Searching for the best lower bound from a fixed number of operators: two empty orbitals and three lone pairs of propionitrile with its C3–N bond stretched to 2.90 Å

Propionitrile (C₃H₅N, SMILES CCC#N, with its heavy atoms numbered from the left), with its C3–N bond stretched from 1.14 to 2.90 Å. Its heavy atoms lie in the xy plane. We keep 6 electrons in 5 localized RHF/6-31G orbitals, and freeze the other 24. Filled in the mean field: 1 = s(N), 2 = p(N), 3 = pz(N). Empty: 4 = p(C3), 5 = pz(C3).

Let a_p and b_p remove an up and a down electron from orbital p, and E_pq = a_p†a_q + b_p†b_q. Then H = Σ h_pq E_pq + ½ Σ (pq|rs) (E_pq E_rs − δ_qr E_ps) is defined by these rounded integrals, with h_pq = h_qp and (pq|rs) = (qp|rs) = (rs|pq). Any others are set to zero. That can drop small repulsion integrals, apart from their mean field, which we add to h. With that and the rounding, this H is only a model of the active space. Energies are in millihartree.
h11 = −3540, h22 = −2769, h33 = −2766, h44 = −1349, h55 = −1353, h24 = 571, h35 = 575
(11|11) = 672, (11|22) = 579, (11|33) = 578, (11|44) = 231, (11|55) = 232, (22|22) = 542, (22|33) = 491, (22|44) = 258, (22|55) = 247, (33|33) = 541, (33|44) = 247, (33|55) = 259, (44|44) = 523, (44|55) = 473, (55|55) = 521
(12|12) = 114, (13|13) = 114, (14|14) = 15, (15|15) = 15, (23|23) = 25, (24|24) = 81, (25|25) = 6, (34|34) = 6, (35|35) = 83, (45|45) = 25
(11|24) = −146, (11|35) = −147, (22|24) = −121, (22|35) = −105, (33|24) = −104, (33|35) = −121, (44|24) = 89, (44|35) = 77, (55|24) = 76, (55|35) = 89
(12|14) = −41, (13|15) = −42, (23|25) = −8, (23|34) = −8, (23|45) = 6, (24|35) = 71, (25|34) = 6, (25|45) = 6, (34|45) = 6

E₀ is the lowest energy of this finite-basis H for 6 electrons with total spin 0. ⟨H⟩ is linear in the moments γ_pq = ⟨E_pq⟩ and Γ(pq|rs) = ⟨E_pq E_rs⟩ − δ_qr γ_ps, the spin-free one- and two-electron reduced density matrices (RDMs). As H is real, we can take the state to be real, with γ_pq = γ_qp and Γ(pq|rs) = Γ(rs|pq) = Γ(qp|sr). Minimizing ⟨H⟩ over all values of the moments that meet a chosen set of necessary conditions is a semidefinite program, and gives a lower bound (the variational 2-RDM method, or bootstrap).

Our operators are the excitations E_pq, the triplet excitations M_pq = √6 b_p†a_q, the singlet pairs S_pq = b_q a_p + b_p a_q, the triplet pairs T_pq = √6 a_q a_p, the hole pairs S† and T†, and c_p = √2 a_p and c†. The square roots only clear fractions. Averaging a state over all directions of its spin leaves γ and Γ unchanged, so we always do so, for trial states too. Then γ and Γ determine the averages of our operators' products. Normal ordering gives
⟨E_pq†E_rs⟩ = δ_pr γ_qs + Γ(qp|rs)
⟨M_pq†M_rs⟩ = 3δ_pr γ_qs − Γ(qp|rs) − 2Γ(qs|rp)

The N-representability conditions that we impose are:
- Sum rules, two for the number of electrons and one for the total spin: Σ γ_pp = 6, Σ_r Γ(pq|rr) = 5γ_pq and Σ_r Γ(pr|rq) = −γ_pq.
- Box bounds: 0 ≤ γ_pp ≤ 2, 0 ≤ Γ(pp|qq) ≤ 4, and any other γ is within ±1 and Γ within ±2.
- ⟨A†A⟩ ≥ 0 for each single operator A above.
- The square O†O has ⟨O†O⟩ ≥ 0 for every real combination O of the operators in a chosen basis, so that their moment matrix ⟨A†B⟩ is positive semidefinite. It has a block for each type of operator, and the constant 1 counts as type E. Complete blocks give the P (S, T), Q (S†, T†) and G (E, M) conditions.

This H is small enough to diagonalize, so we do that first. To make a trial state, we take the main kets of the exact lowest state, and optimize and round their amplitudes. This trial state, which we don't normalize, gives an upper bound. In its kets, pq creates the singlet pair a_p†b_q† + a_q†b_p†, and pp creates a_p†b_p†.
ψ = 100|11 22 33⟩ + 35|11 24 33⟩ − 30|11 33 44⟩ − 27|11 24 35⟩ + 25|11 22 35⟩ − 25|11 22 55⟩ + 14|11 35 44⟩ + 13|11 24 55⟩ − 5|11 44 55⟩
Its energy is U ≈ −10428.018, and its correlation energy, counted from its first ket, is 119. The orbitals hold 2.00, 1.56, 1.65, 0.44 and 0.35 electrons. By the gap we mean U minus the lower bound, and by a gain or loss a rise or fall of the lower bound. We also solve with complete blocks beforehand, and use that bound and E₀ to judge our progress and decide when to stop.

We start with these operators in the basis:
Complete blocks: S, S†, T, T†
The bound is then −10610.3.

We may add 15 operators, and want the smallest gap. We first choose them greedily. At each step we look for single operators or small groups that would rule out the current minimizer, and shortlist them, mainly by cheap estimates that use ψ. We try each candidate by solving again, and keep the one that raises the bound most per operator. Those that we show or work through are picked afterwards: the winner, and a sample that favours large gains and violations. Choices are made before rounding, and ties or very near ties are broken arbitrarily. Gains, losses and computed bounds follow from the rounded gaps, so a very small gain or loss shows as zero. Moments, matrix entries, weights and other diagnostics are each rounded from unrounded values, so they can disagree in the last digits, or show as zero when small. Numbers are computed in floating point unless they are called proved. Proved bounds are rounded outwards, and the windows between them come from the printed numbers, as do percentages. By the minimizer we mean the optimal moments, taken near their analytic centre if they aren't unique.

The dual solution is a certificate: it writes ⟨H⟩ as the bound plus nonnegative terms, such as weighted squares. A term's slack is its value in ψ, so the slacks add up to the gap and show where the bound, or ψ, falls short. In a tight certificate, an operator's square can therefore have a large weight only if the operator nearly annihilates ψ. A certificate's split into squares isn't unique, so squares that we quote in different places can come from different splits. In tables, O combines the new operators, and perhaps some already in the basis, so that its square has a negative average at the minimizer.

Step 1. The gap is 182.3. We try 24 candidates, and show 8.
Slack in each block or other part of the certificate, leaving out any that rounds to zero: S 30, S† 73, T† 79.
add | O | ⟨O†O⟩ | in ψ | gain
E22, E24, E55 | E55 − 0.8 E22 + 0.8 E24 | −0.72 | 1.3 | 2.2
E23, E32, E45, E54 | E23 + E32 + E45 + E54 | −0.45 | 0.024 | 0.1
E23, E45 | E23 + E45 | −0.10 | 0.012 | 0.0
E24, E33, E44 | E24 − E33 + E44 | −0.86 | 2.1 | 2.1
E24, E33, E44, E53 | E24 − E33 + E44 + 0.9 E53 | −3.6 | 2.3 | 6.1
E33, E35, E44 | E44 − 0.8 E33 + 0.8 E35 | −0.73 | 1.4 | 2.2
M25, M34, M43 | M25 − 0.7 M43 − 0.2 M34 | −0.044 | 1.5 | 0.0
M25, M34, M43, M52 | M25 − M34 − 0.7 M43 + 0.7 M52 | −0.59 | 3.1 | 0.0
We keep E24, E33, E44 and E53.

Step 2. The gap is 176.2. We try 22 candidates, and show 9.
Terms with most slack, taking at most one from each block: the square of T45† − 0.5 T34† + 0.48 T25† + 0.25 T23† with weight 21 has 86; the square of S45† + 0.56 S34† + 0.53 S25† + 0.12 S23† with weight 21 has 31; the square of S23 + 0.44 S45 − 0.44 S25 − 0.41 S34 with weight 13 has 18.
(a) The minimizer has Γ(33|55) = 1.40 (0.24 in ψ) and Γ(33|35) = 0.62 (0.02 in ψ; coefficient −242 in ⟨H⟩, counting every term with this moment). For A = E33, B = E55, C = E35 and D = E53,
⟨A†A⟩ = γ33 + Γ(33|33) = 1.55
⟨A†B⟩ = Γ(33|55) = 1.40, ⟨B†B⟩ = γ55 + Γ(55|55) = 1.44
⟨A†C⟩ = γ35 + Γ(33|35) = 0.65, ⟨B†C⟩ = Γ(35|55) = −0.60, ⟨C†C⟩ = γ55 + Γ(35|53) = 1.09
⟨A†D⟩ = Γ(33|35) = 0.62, ⟨B†D⟩ = γ35 + Γ(35|55) = −0.57, ⟨C†D⟩ = Γ(35|35) = −0.49, ⟨D†D⟩ = γ33 + Γ(35|53) = 1.15
So O = A − B − 0.8C − 0.8D has ⟨O†O⟩ = −2.9, against 3.9 in ψ.
Adding E35 and E55 gains 136.4, and separately they gain 41.4 and 35.5.
(b) The minimizer has Γ(22|44) = 1.41 (0.30 in ψ) and γ22 = 1.02 (1.56 in ψ). For A = M24 and B = M42,
⟨A†A⟩ = 3γ44 − 2Γ(22|44) − Γ(24|42) = 0
⟨A†B⟩ = −3Γ(24|24) = 1.45, ⟨B†B⟩ = 3γ22 − 2Γ(22|44) − Γ(24|42) = 0.09
So O = A − B has ⟨O†O⟩ = −2.8, against 2.8 in ψ.
Adding M24 and M42 gains 13.9.
(c) The minimizer has Γ(33|55) = 1.40 (0.24 in ψ) and Γ(35|35) = −0.49 (−0.15 in ψ; coefficient 83 in ⟨H⟩). For A = M35 and B = M53,
⟨A†A⟩ = 3γ55 − 2Γ(33|55) − Γ(35|53) = 0
⟨A†B⟩ = −3Γ(35|35) = 1.48, ⟨B†B⟩ = 3γ33 − 2Γ(33|55) − Γ(35|53) = 0.17
So O = A − 0.9B has ⟨O†O⟩ = −2.5, against 2.9 in ψ.
Adding M35 and M53 gains 14.4.
Gains from other candidates: E22, E35 and E55 → 140.0; E22 and E42 → 73.3; E22, E42 and E55 → 86.8; E35 → 41.4; E42 → 49.7; M42 and M44 → 8.5.
We keep E35 and E55.

Step 3. The gap is 39.8. We try 22 candidates, and show 7.
Terms with most slack: the square of E44 + 0.74 E55 + 0.63 E35 + 0.61 E24 + … with weight 92 has 28.
The minimizer has Γ(23|25) = −0.29 (0.00 in ψ; coefficient −16 in ⟨H⟩) and Γ(23|45) = −0.35 (0.00 in ψ; coefficient 12 in ⟨H⟩). For A = M25, B = M34 and C = M32,
⟨A†A⟩ = 3γ55 − 2Γ(22|55) − Γ(25|52) = 0.68
⟨A†B⟩ = −2Γ(23|45) − Γ(25|43) = 1.06, ⟨B†B⟩ = 3γ44 − 2Γ(33|44) − Γ(34|43) = 0.65
⟨A†C⟩ = −3Γ(23|25) = 0.88, ⟨B†C⟩ = 3γ24 − Γ(23|34) − 2Γ(24|33) = −0.17, ⟨C†C⟩ = 3γ22 − 2Γ(22|33) − Γ(23|32) = 0.58
So O = A − 0.8B − 0.7C has ⟨O†O⟩ = −1.7, against 0.40 in ψ.
Adding M25, M32 and M34 gains 0.6.
Other candidates:
add | O | ⟨O†O⟩ | in ψ | gain
E22 | E44 + E55 + 0.9 E35 + 0.8 E24 + 0.7 E53 − 0.6 E22 | −0.066 | 0.57 | 3.6
E25, E34 | E25 + E34 | −0.51 | 0.24 | 0.7
E34, E45 | E34 − E45 | −0.40 | 0.35 | 0.7
E42 | E44 + 0.6 E35 + 0.5 E24 + 0.5 E42 − 0.4 E33 + 0.3 E53 | −0.29 | 0.30 | 35.5
M25, M34, M45 | M34 − 0.8 M25 + 0.7 M45 | −1.7 | 0.40 | 0.6
M35, M55 | M35 − 0.6 M55 | −0.50 | 0.042 | 4.7
We keep E42, which moves an electron from p(N) to p(C3).

Steps 4 and 5, showing only what we keep:
step | gap | add | O | ⟨O†O⟩ | in ψ | gain
4 | 4.29 | E22 | (no short one found with round coefficients and a sizeable violation) | – | – | 2.65
5 | 1.642 | E25, E34 | E25 + E34 | −0.76 | 0.24 | 1.051

With 10 operators added, the bound is −10428.609 and the gap is 0.591. We stop here, because the gap is already small enough. From now on we allow only 10 operators, instead of 15.

Later choices can make earlier ones redundant, so we next try swaps. We take out each of the added operators in turn, try up to 20 likely others in its place, and list the best of them. For up to seven rounds we make the best swap, unless it gains very little. After the first round, a table may show only the best swap and a random sample of the others.

Swap 1. The gap is 0.591.
Slack by part: E 0.44, S 0.01, S† 0.10, T† 0.04.
Terms with most slack: the square of E25 + E34 with weight 1.7 has 0.40.
take out | gap without it | put in | gap then
E22 | 2.973 | 1 | 0.592
E24 | 89.8 | E52 | 89.7
E25 | 1.642 | E45 | 1.068
E33 | 2.937 | 1 | 0.592
E34 | 1.642 | E32 | 1.069
E35 | 89.4 | E43 | 89.4
E42 | 35.9 | E54 | 34.5
E44 | 80.5 | 1 | 0.592
E53 | 35.5 | E32 | 34.2
E55 | 80.6 | 1 | 0.592
These swaps would gain very little, if anything, so we stop.

A greedy search favours the blocks that it has already opened. So for each block that lacks more than 5 operators at the start, we also try filling it first, and using the others only once it stops gaining. In both stages we undo any last steps that gain little per operator. These are the operators picked, with the gap after each:
Block E first: we end with the same operators as the greedy search.
Block M first: we find no operator or small group in it that is worth adding.
We also try a beam search, with a tighter shortlist. It extends each basis by only its most promising candidates, and keeps the best four such bases of each size, counting those with equal gaps as one. It picks these, with the gap after each: E11, E24 and E55 → 181.7; E44 → 163.9; E35, E42 and E53 → 1.643; E25, E34 and E54 → 0.298.

We can also work downwards, by completing blocks and then repeatedly dropping the new operators that the certificate needs least, until few enough are left:
blocks completed | new operators | gap with them all | left after pruning | gap
E | 26 | 0.222 | E22, E24, E25, E32, E34, E35, E42, E44, E53, E55 | 2.157
all | 61 | 0.222 | E24, E33, E35, E42, E44, E53, E55, M25, M35, M55 | 1.540
We also try completing block M, but even that doesn't beat the greedy choice, so we don't prune it.

The best choice that we kept is E11, E24, E25, E34, E35, E42, E44, E53, E54 and E55, with a gap of 0.298 against the greedy 0.591. It has 8 operators in common with the greedy choice.

Completing every block, which gives all of P, Q and G, would leave a gap of 0.222. Adding the T1 and T2 conditions as well, ⟨O†O + OO†⟩ ≥ 0 for every cubic O, would leave 0.173.

The sum-of-squares certificate for the conditions that we chose, rounded to rational numbers and verified in exact arithmetic, proves E₀ ≥ −10428.316. These are some of its main squares:
weight | operator | slack
157 | S23† − 0.31 S25† − 0.3 S34† + 0.1 S45† | 0.017
128 | T23† + 0.29 T34† − 0.29 T25† + 0.09 T45† | 0.059
110 | E44 + 0.99 E55 + 0.56 E35 + 0.55 E24 + … | 0.046
83 | S33† − 0.61 S35† + 0.1 S55† + 0.05 S22† + … | 0.011
82 | S22† − 0.6 S24† + 0.09 S44† + … | 0.012
18 | S44 + 0.61 S24 + 0.35 S55 + 0.2 S35 + … | 0.004
To see why S23† and S25† go together, note that S23†|11 24 35⟩ = −S25†|11 24 33⟩. These kets have amplitudes −27 and 35 in ψ, so they cancel in S23† − 0.77 S25†. Its square averages to 0.019 in ψ, against 0.12 for S23† alone.
Note that T23†|11 24 35⟩ = −T25†|11 24 33⟩. These kets have amplitudes −27 and 35 in ψ, so they cancel in T23† − 0.77 T25†. Its square averages to 0.056 in ψ, against 0.36 for T23† alone.
Note that S22†|11 33 44⟩ = −S24†|11 24 33⟩. These kets have amplitudes −30 and 35 in ψ, so they cancel in S22† − 0.86 S24†. Its square averages to 0.044 in ψ, against 0.28 for S22† alone.

With the trial state, we have proved −10428.316 ≤ E₀ ≤ −10428.018, a window of 0.298, or 0.25% of ψ's correlation energy. Our earlier diagonalization gave E₀ ≈ −10428.188, so the lower bound is off by 0.128 and the upper by 0.170.